A one-dimensional complex A₂B with contact forces

The real line holds two bosons A of mass 9 and charge −1 and one particle B of mass 5 and charge 6. H = Σpᵢ²/2mᵢ + Σgᵢⱼδ(xᵢ − xⱼ) over three pairs (ħ = 1), with the charges' products g(AA) = 1 and g(AB) = −6. Is A₂B stable, and where is the bottom E of its spectrum?

Decimal bounds, including those on the margin of stability, are rounded outwards (lower ones down, upper ones up). Percentages come from the printed bounds.

A pair of reduced mass μ has the cusp exp(−κ|x|), with κ = −μg: κ(AA) = −1 × 9/2 = −9/2 and κ(AB) = 6 × 45/14 = 135/7. So AB is bound at −½ × 135/7 × 6 = −405/7.

Hall–Post: the internal kinetic energy is the sum of the pairs' relative ones with weights (mᵢ + mⱼ)/23, and each weight divides that pair's energy. Dropping the AA repulsion leaves E ≥ −2 × (405/7)/(14/23) = −9315/49 ≥ −190.1021.

Barta: E is at least the least Hψ/ψ of any positive ψ. The product ψ of the three cusps cancels every δ, and decays in each gap at the rate a = Σκ of the pairs spanning it. With vᵢ = −∂ᵢ ln ψ/mᵢ, the two orderings up to reflection have
ordering | a | v | Hψ/ψ = −Σ½mv² | probability
AAB | 207/14, 270/7 | −23/14, −37/14, 54/7 | −4761/392 − 12321/392 − 7290/49 = −37701/196 | 23/53
ABA | 207/14, 207/14 | −23/14, 0, 23/14 | −4761/392 − 4761/392 = −4761/196 | 30/53
The least value, in AAB, proves E ≥ −37701/196 ≥ −192.3521. The probabilities go as 1/Πa, halved for ABA with no separate mirror image, and averaging gives E ≤ −144279/1484 ≤ −97.2230.

The v need not be a gradient. Squaring ∂ᵢ + mᵢvᵢ proves E ≥ −max Σ½mv² whenever the separation speeds of two neighbours, before and after their exchange, add up to at least −2g: −2 for AA and 12 for AB. The optimum rounds to this, with v reversed and negated in mirror images.
ordering | v | Σ½mv²
AAB | −1.2, −2.2, 6.12 | 121.896
ABA | −3.68, 0, 3.68 | 121.8816
In AAB, for instance, AA has 2 × (−1) = −2 and AB has 8.32 + 3.68 = 12 with ABA. Hence E ≥ −121.896.

For an upper bound, let the rate in a gap depend freely on the two groups that it separates: a = 21.9 for A–AB and 34.4 for B–A₂.
ordering | probability | v | Σ½mv² | contacts Σga
AAB | 0.5601 | −73/30, −25/18, 6.88 | 153.7 | 21.9 − 206.4 = −184.5
ABA | 0.4399 | −73/30, 0, 73/30 | 53.29 | −131.4 − 131.4 = −262.8
The unrounded entries give E ≤ −109.4356, and sums of 3, 8 and 24 such functions, with identical particles told apart and then symmetrized, give −112.0824, −112.7198 and −112.9036 (0.78 s).

Against E ≤ −112.9036, relative gaps are 68% for Hall–Post, 70% for Barta and 8.0% for the unrounded v, whose bound is −121.8915 (6 ms). Dropping the AA repulsion lowers that to −131.048. Uncertified, the optimum's multipliers (and the trial state) give probability 0.684 (0.597) to AAB and 0.316 (0.403) to ABA, while ⟨δ⟩ is 7.39 (11.08) for AA and 20.93 (19.74) for AB.

Thresholds are −405/7 for A + AB and 0 for B + A₂. So A₂B is stable, by at least 55.0464 and at most 64.0344, against A + AB.